A two-dimensional donor in a lens-shaped cavity and an electric field

Hard parabolas keep an electron to r + z < 6 and r − z < 6, with H = −½∇² − 1/r + 0.2z, in effective atomic units. Enclose E, the lowest level that is odd in y, in the continuum (y, z) plane.

Bounds are rounded outwards (lower ones down, upper ones up), as are the least and greatest ratios before they are added. Gaps come from the printed numbers.

The cavity runs from z = −3 to 3, so the free atom gives E ≥ −2/9 − 0.6.

With ξ = r + z, η = r − z and ψ = y f(ξ)g(η), r(H − ε)ψ/ψ = α(ξ) + β(η) − 1, where
  αf = −ξf″ − 1.5f′ + (0.05ξ² − ½εξ)f,
  βg = −ηg″ − 1.5g′ + (−0.05η² − ½εη)g.
For positive f and g that vanish at the wall, min α + min β ≥ 1 proves E ≥ ε, and max α + max β ≤ 1 proves E ≤ ε, since (H − ε)ψ/ψ then has one sign (Barta). Put ξ = 6t in f and η = 6t in g, with derivatives in t from now on. When a quotient's numerator and denominator are expanded in t^j(1 − t)^(n − j), it is a weighted mean of the ratios of their coefficients.

At ε = −0.2:
  3αf = −0.5t f″ − 0.75f′ + (1.8t + 5.4t²)f, and a finite α needs f″(1) = −(3/2)f′(1),
  f = (1 − t)(22 − 41t + 32t² − 9t³ − t⁴ + t⁵) = 22 − 63t + 73t² − 41t³ + 8t⁴ + 2t⁵ − t⁶,
  α = (47.25 − 95.65t + 125t² − 155.8t³ + 137.1t⁴ − 50.4t⁵ − 3.6t⁶ + 5.4t⁷)/[3(22 − 41t + 32t² − 9t³ − t⁴ + t⁵)],
  with ratios 47.25/66 ≈ 0.7159, 235.1/339 ≈ 0.6935, 543.35/744 ≈ 0.7303, 688.2/918 ≈ 0.7497, 504.65/699 ≈ 0.7220, 233.6/333 ≈ 0.7015, 65.55/93 ≈ 0.7048, 9.3/12 ≈ 0.7750.
  βg = −(1/6)t g″ − 0.25g′ + (0.6t − 1.8t²)g, and a finite β needs g″(1) = −(3/2)g′(1),
  g = (1 − t)(5 − 2t + 4t² − 3t³) = 5 − 7t + 6t² − 7t³ + 3t⁴,
  β = (1.75 − 0.25t − 1.2t² + 6t³ − 9t⁴ + 5.4t⁵)/(5 − 2t + 4t² − 3t³),
  with ratios 1.75/5 ≈ 0.3500, 8.5/23 ≈ 0.3696, 15.3/46 ≈ 0.3326, 18.4/47 ≈ 0.3915, 7.15/23 ≈ 0.3109, 2.7/4 ≈ 0.6750.
Since 0.693 + 0.310 > 1, E ≥ −0.2.

At ε = −0.1:
  αf = −(1/6)t f″ − 0.25f′ + (0.3t + 1.8t²)f,
  f = (1 − t)(20 − 36t + 30t² − 13t³ + 3t⁴) = 20 − 56t + 66t² − 43t³ + 16t⁴ − 3t⁵,
  α = (14 − 35t + 59.45t² − 69.55t³ + 50.1t⁴ − 22.5t⁵ + 5.4t⁶)/(20 − 36t + 30t² − 13t³ + 3t⁴),
  with ratios 14/20 ≈ 0.7000, 49/84 ≈ 0.5833, 94.45/150 ≈ 0.6297, 98.25/147 ≈ 0.6684, 58.15/84 ≈ 0.6923, 15.85/27 ≈ 0.5870, 1.9/4 ≈ 0.4750.
  6βg = −t g″ − 1.5g′ + (1.8t − 10.8t²)g,
  g = (1 − t)(9 − t + 6t² − 7t³ + t⁴) = 9 − 10t + 7t² − 13t³ + 8t⁴ − t⁵,
  β = (15 − 3.8t + 17.5t² − 5.9t³ − 77.4t⁴ + 77.4t⁵ − 10.8t⁶)/[6(9 − t + 6t² − 7t³ + t⁴)],
  with ratios 15/54 ≈ 0.2778, 86.2/318 ≈ 0.2711, 223.5/816 ≈ 0.2739, 326.1/1122 ≈ 0.2906, 196.9/846 ≈ 0.2327, 45.9/324 ≈ 0.1417, 12/48 ≈ 0.2500.
Since 0.700 + 0.291 < 1, E ≤ −0.1.

Polynomials fitted to flatten α and β do better, and are checked exactly. Numerical solutions guide the fits and each ε. The ranges are taken at ε ≈ E, and gaps are relative to the free level's binding 2/9. Degree 2 gave no enclosure.
degree | range of α | range of β | lower | upper | relative gap | seconds
3 | 0.31 | 0.47 | −0.63 | 0.04 | 3.0 | 0.2
4 | 0.078 | 0.087 | −0.22 | −0.09 | 0.59 | 0.2
6 | 0.0051 | 0.0037 | −0.1545 | −0.1488 | 0.026 | 0.1
8 | 7.1e-5 | 9.1e-5 | −0.15194 | −0.15183 | 5.0e-4 | 0.1
11 | 5.6e-8 | 1.8e-7 | −0.15188561 | −0.15188545 | 7.2e-7 | 0.2
α and β approach the separation constants 0.6842 and 0.3158 (uncertified).

Varying the coefficient of z:
coefficient of z | lower | upper
−0.2 | −0.15189 | −0.15188
0 | −0.10793 | −0.10792
0.2 | −0.15189 | −0.15188
0.4 | −0.27569 | −0.27568
E is concave in that coefficient, so at 0.2 the chords give −0.62 ≤ ⟨z⟩ ≤ −0.21.